Heat-bath dynamics of the paths of a 3-state Markov chain

A doubly infinite sequence of the letters a, b, c is a stationary Markov chain, whose transition matrix is [[2,2,0], [2,0,2], [2,1,1]]/4. At rate 1 each site is redrawn given all the others. Bound the generator's gap Δ in equilibrium.

All bounds are rounded outwards (lower ones down, upper ones up). The percentage width comes from the printed bounds, as does the percentage after “at least”, which is rounded down.

Minus the generator is H = Σhᵢ, with projectors hᵢ = 1 − (conditional average over site i). In each context, with a dot for that site, the odds of a:b:c are
1:1:0 in a·a
1:0:1 in b·a
2:0:1 in b·b
2:1:1 in c·a
4:0:1 in c·b
0:2:1 in c·c
Elsewhere its value is forced.
The moves connect all fillings of 4 or more sites, so only constants are invariant.

Path coupling gives Δ ≥ κ if a one-site difference between two copies always heals faster, by κ, than it spreads. The same update rule extends to forbidden configurations, so the copies may pass through those. The difference heals at rate 1, and spreads at the total variation by which it shifts a neighbour's law. When the site beyond is a, b, c, that is:
difference | left | right | worst total
a/b | 1/2, 1/6, 3/10 | 1/2, 1/3, 1 | 3/2
a/c | 1/2, 1/2, 1/2 | 1/4, 1/5, 1/3 | 5/6
b/c | 1, 2/3, 4/5 | 1/4, 2/15, 2/3 | 5/3
So κ = 1 − 5/3 = −2/3, which fails.

H² is H plus anticommutators, and only nearby ones can be negative. They obey {hᵢ,hⱼ} ≥ −c(hᵢ + hⱼ), with c the largest canonical correlation below 1 between the two sites, given the rest. The leading cases, one for each nonzero value:
context | joint weights | c²
a··a | [[1,1,0], [1,0,1], [0,0,0]] | 1/2
a··b | [[2,0,0], [2,0,1], [0,0,0]] | 2²/(2·3·4·1) = 1/6
b··b | [[4,0,0], [0,0,0], [4,0,1]] | 4²/(4·5·8·1) = 1/10
b··c | [[0,4,0], [0,0,0], [0,2,1]] | 4²/(4·3·6·1) = 2/9
c··a | [[4,4,0], [2,0,2], [2,1,1]] | 11/30
c··b | [[8,0,0], [4,0,2], [4,0,1]] | 7/45
c··c | [[0,8,0], [0,0,2], [0,2,1]] | 32/45
So c ≤ 0.844: H² ≥ (1 − 2c)H has coefficient −0.688 and fails.

The transfer matrix on a, b, c is [[2,2,0], [2,0,2], [2,1,1]]/4. From (4x + 1)x(x − 1) = 0 its top eigenvalue is 1, with left vector (5, 3, 2) and right (1, 1, 1). So P(aa) = 1/4, P(ab) = 1/4, P(ba) = 3/20, P(bc) = 3/20, P(ca) = 1/10, P(cb) = 1/20, P(cc) = 1/20.

Upper bounds. A test function Σₓe^(ikx)uₓ gives Δ ≤ f/S, its Dirichlet form over its variance, per site. Below, [w] is 1 where the string w occurs and 0 elsewhere. For u = [b] at k = π, f sums probability × rate × |change|² over one direction of each move that contributes: (b→a)a 3/20 × 1/2 × 1; c(c→b)a 1/40 × 1/4 × 1; c(c→b)c 1/80 × 2/3 × 1. S is the Fourier sum of the covariances at all distances. The best few distinct bounds from each length of string, with k the best multiple of π/2 or π/3 for each u:
u | mean | covariance at distance 0, 1, … | k | S | f | Δ ≤
[b] | 3/10 | 21/100, −9/100, 9/400 | π | 9/20 | 43/480 | 43/216
[a] − [b] | 1/5 | 19/25, −19/100, 19/400 | π | 19/15 | 959/2400 | 0.316
[a] − [c] | 3/10 | 61/100, 11/100, −11/400 | 0 | 393/500 | 1031/2400 | 0.547
[b] − [c] | 1/10 | 49/100, −4/25, 1/25 | π | 11/12 | 131/600 | 131/550
[ab] | 1/4 | 3/16, −1/16, 0 | π | 5/16 | 39/400 | 39/125
[bc] | 3/20 | 51/400, −9/400, −3/800 | π | 13/80 | 17/240 | 17/39
[aab] | 1/8 | 7/64, −1/64, −1/64 | π | 7/64 | 1/16 | 4/7
[abc] | 1/8 | 7/64, −1/64, −1/64 | π | 7/64 | 39/800 | 78/175
Optimizing u on 2, 3, 4, 5, 6 sites (4, 9, 20, 45, 101 parameters, 0.1 s) gives Δ ≤ 0.146, 0.1197, 0.11802, 0.11790, 0.11789 at k = π.

Lower bounds. Let εₘ be the least nonzero level of m consecutive terms with the worst fixed boundary. Terms more than 1 apart commute, so their products are ≥ 0, and ‖h‖ ≤ 1. Squaring the block and adding its translates, as Knabe did, then gives Δ ≥ (mεₘ − 1)/(m − 1), which no length below makes positive. A semidefinite program also finds a γ for which H² − γH splits into positive m-term pieces and positive distant products, so Δ ≥ γ.
m | largest matrix | εₘ ≥ | that boundary | unknowns in the program | γ | seconds
2 | 7 | 0.1567 | c…c | 8 | fails (≈ −0.52) | 0.03
3 | 16 | 0.0414 | c…c | 62 | 0.0568 | 0.08
4 | 36 | 0.0221 | b…c | 366 | 0.106 | 0.2
5 | 81 | 0.0248 | a…c | 1983 | 0.11760 | 3
6 | 182 | 0.0254 | b…c | – | not run | 0.06
7 | 409 | 0.0257 | a…c | – | not run | 0.3

So 0.11760 ≤ Δ ≤ 0.11789, a width of 0.25% of the upper bound. The level ε₇ ≤ 0.0258, with ≈0, ≈0, <1, 5, 21, 47, 27% of its energy on successive terms, lies at least 78% below Δ: the ends put it inside the bulk gap.